Exactly solvable pieces for the mixed-spin (1, 2) Heisenberg model on the triakis triangular lattice, J = (1, 3/4)

Spins 1 (A sites) and 2 (B sites) sit on the infinite triakis triangular lattice (the dual of the tiling 3.12²). Its 2D cell has three sites (A, B1, B2), and A(1,0) is A shifted by (1,0) cells. Each cell's nine bonds form two symmetry classes:
class 1, J₁ = 1: A–A(1,0), A–A(0,1), A–A(1,−1) (making a connected net)
class 2, J₂ = 3/4: A–B1, A–B1(1,0), A–B1(0,1), A–B2, A–B2(−1,0), A–B2(0,−1) (making a connected net)
H = Σ J Sᵢ·Sⱼ counts each bond once, with ħ = 1. Bound the ground-state energy per site, e.

Decimal bounds are rounded outwards (lower ones down, upper ones up). Gaps and percentages come from the printed numbers.

Let cₖ be the mean of ⟨S·S⟩ over class k. The classes have 1 and 2 bonds per site, so e = c₁ + (3/2)c₂. An operator inequality on a small piece, averaged over its symmetry copies, constrains c₁ and c₂ in any state. Minimizing e under such constraints gives a lower bound. A piece's sites are numbered as listed, and a sum of spins shares its letter with its quantum number.

Single bonds allow −2 ≤ c₁ ≤ 1 for spins 1 and 1 and −3 ≤ c₂ ≤ 2 for spins 1 and 2, so e ≥ −13/2, with the optimum c = (−2, −3).

Stars.
(a) On the six-arm star {A, B1, B2, B1(1,0), B1(0,1), B2(−1,0), B2(0,−1)}, K = S₂+…+S₇ and T = S₁+K give S₁·K = (1/2)T(T+1) − (1/2)K(K+1) − 1, with minimum −13 at (K, T) = (12, 11) (next −12 at (11, 10), then −11 at (10, 9)). Its six bonds of class 2 give 6c₂ ≥ −13, which the last optimum's −18 violates.
(b) On the twelve-arm star {A, A(1,0), A(−1,0), A(0,1), A(0,−1), A(1,−1), A(−1,1), B1, B2, B1(1,0), B1(0,1), B2(−1,0), B2(0,−1)}, K = S₂+…+S₁₃ and T = S₁+K give S₁·K = (1/2)T(T+1) − (1/2)K(K+1) − 1, with minimum −19 at (K, T) = (18, 17) (next −18 at (17, 16), then −17 at (16, 15)). Its six class-1 and six class-2 bonds give 6c₁ + 6c₂ ≥ −19, which the last optimum's −30 violates.
By (a) and (b), e = (1/12)(6c₂) + (1/6)(6c₁ + 6c₂) ≥ −13/12 − 19/6 = −17/4, now at c = (−1, −13/6).

Simplices.
(c) On the tetrahedron {A, A(−1,0), A(0,−1), B1}, T = S₁+S₂+S₃+S₄ gives S₁·S₂ + S₁·S₃ + S₁·S₄ + S₂·S₃ + S₂·S₄ + S₃·S₄ = (1/2)T(T+1) − 6, with minimum −6 at T = 0 (next −5 at 1, then −3 at 2). Its bonds 1–2, 1–3, 2–3 (class 1) and 1–4, 2–4, 3–4 (class 2) give 3c₁ + 3c₂ ≥ −6, which the last optimum's −19/2 violates.
By (a) and (c), e = (1/12)(6c₂) + (1/3)(3c₁ + 3c₂) ≥ −13/12 − 2 = −37/12, now at c = (1/6, −13/6).

Complete multipartite pieces gain nothing, as c = (1/6, −13/6) still satisfies all 5 inequalities kept for these pieces, which aren't listed here.

Pieces with weighted inner bonds.
(d) On the braced square {B2, B1(1,0), A, A(1,0)}, K = S₁+S₂, L = S₃+S₄ and T = K+L give 2K·L + 5S₃·S₄ = T(T+1) + (3/2)L(L+1) − K(K+1) − 10, with minimum −15 at (K, L, T) = (4, 1, 3) and (4, 2, 2) (next −13 at (3, 1, 2)). Its bonds 3–4 (class 1) and 1–3, 1–4, 2–3, 2–4 (class 2), counted with their weights, give 5c₁ + 8c₂ ≥ −15, which the last optimum's −33/2 violates.
(e) On the 5-site piece {A, A(1,0), B1(1,0), A(0,1), B2}, K = S₁+S₂, L = S₄+S₅, M = S₃+L and T = K+M give K·M + S₄·S₅ + 2S₁·S₂ = (1/2)T(T+1) − (1/2)M(M+1) + (1/2)L(L+1) + (1/2)K(K+1) − 8, with minimum −9 at (K, L, M, T) = (1, 1, 3, 2), (2, 1, 3, 1) and (2, 2, 4, 2) (next −8). Its bonds 1–2, 1–4, 2–4 (class 1) and 1–3, 1–5, 2–3, 2–5, 4–5 (class 2), counted with their weights, give 4c₁ + 5c₂ ≥ −9, which the last optimum's −61/6 violates.
By (d) and (e), e = (1/7)(5c₁ + 8c₂) + (1/14)(4c₁ + 5c₂) ≥ −15/7 − 9/14 = −39/14, now at c = (3/7, −15/7).

Trial states give upper bounds.
Put B1 and B2 down and A up in every cell. Then 0 of 3 and 6 of 6 bonds are antiparallel, so c = (1, −2) and e ≤ −2.
On each antiparallel bond, with i up and j down, now apply exp(−2iθ SˣᵢSʸⱼ), and write s = sin θ, u = cos θ. These gates commute, and a partner of spin S shortens a site's mean spin by u^(2S). Summing 2S over a site's partners gives m = 24 (A) and 6 (B1, B2). With g = uᵐ⁻¹, a gated bond's ⟨S·S⟩ is multiplied by gᵢgⱼ + s(gᵢ + gⱼ), and any other's by u^(2S) for each partner that its ends don't share:
  c₁ = u³²
  c₂ = −2u²⁸ − 2su⁵ − 2su²³
At s = 0.1, c ≈ (0.8515, −2.1107) and e ≤ −2.3145.

Each row keeps the pieces above it, except in the last column. Gaps run from the exact fractions above to the −2.3145 of the gated state, relative to its magnitude.
pieces added | inequalities kept for these pieces (the strongest for each left side) | e ≥ | gap | e ≥ from these and single bonds
single bonds | 4 | −6.5000 | 181% | −6.5000
stars | 7 | −4.2500 | 84% | −4.2500
simplices | 3 | −3.0834 | 33% | −3.5000
complete multipartite pieces | 5 | −3.0834 | 33% | −4.7500
pieces with weighted inner bonds | 114 | −2.7858 | 20% | −2.7858
The last column also rests on:
  2c₁ + 4c₂ ≥ −12, from equal weights on the complete bipartite graph of 2 + 3 sites {A, A(1,0), A(0,1), B2, B1(1,0)}
  4c₁ + 4c₂ ≥ −14, from equal weights on the complete bipartite graph of 2 + 4 sites {A, A(1,0), A(0,1), A(1,−1), B2, B1(1,0)}
  for simplices, e = (1/2)c₂ + (1/3)(3c₁ + 3c₂) ≥ −3/2 − 2 = −7/2
  for complete multipartite pieces, e = (1/4)(2c₁ + 4c₂) + (1/8)(4c₁ + 4c₂) ≥ −3 − 7/4 = −19/4
Of the inequalities kept in all rows together, 122 aren't printed above, as no bound in the table needs them.

So −2.7858 ≤ e ≤ −2.3145. The gated state leaves slack 2.3719 in (d) and 1.8525 in (e). Multiplied by 1/7 and 1/14, that is 72% and 28% of the gap of 0.4713. With e ≤ −2.3145, single bonds and the lettered inequalities force −1.371 ≤ c₁ ≤ 0.936; −2.167 ≤ c₂ ≤ −0.629.

Varying J₂ alone also uses:
  11c₁ + 12c₂ ≥ −21, from weights 3 (1–2) and 2 (1–3, 1–4, 1–5, 1–6, 2–3, 2–4, 2–5, 2–6, 3–4, 5–6) on the 6-site piece {A, A(1,0), A(0,1), B2, A(1,−1), B1(1,0)}
  14c₁ + 10c₂ ≥ −18, from weights 6 (1–2), 2 (1–3, 1–4, 1–5, 1–6, 2–3, 2–4, 2–5, 2–6) and 1 (3–4, 5–6) on the 6-site piece {A, A(1,0), A(0,1), B2, A(1,−1), B1(1,0)}
  37c₁ + 32c₂ ≥ −55, from weights 13 (1–2), 6 (1–3, 1–4, 1–5, 1–6, 2–3, 2–4, 2–5, 2–6) and 4 (3–4, 5–6) on the 6-site piece {A, A(1,0), A(0,1), B2, A(1,−1), B1(1,0)}
  15c₁ ≥ −11, from weights 2 (1–2, 1–3, 1–4, 1–5, 1–6, 1–7) and 1 (2–3, 4–5, 6–7) on the three-triangle windmill {A, A(1,0), A(0,1), A(−1,0), A(−1,1), A(0,−1), A(1,−1)}
The bound is then a broken line:
J₂ | optimal c | e ≥
0 to 5/14 | (−11/15, −58/75) | −11/15 − (116/75)J₂
5/14 to 16/37 | (−1/3, −4/3) | −1/3 − (8/3)J₂
16/37 to 6/11 | (3/23, −43/23) | 3/23 − (86/23)J₂
6/11 to 4/5 | (3/7, −15/7) | 3/7 − (30/7)J₂
4/5 to 2 | (7/15, −13/6) | 7/15 − (13/3)J₂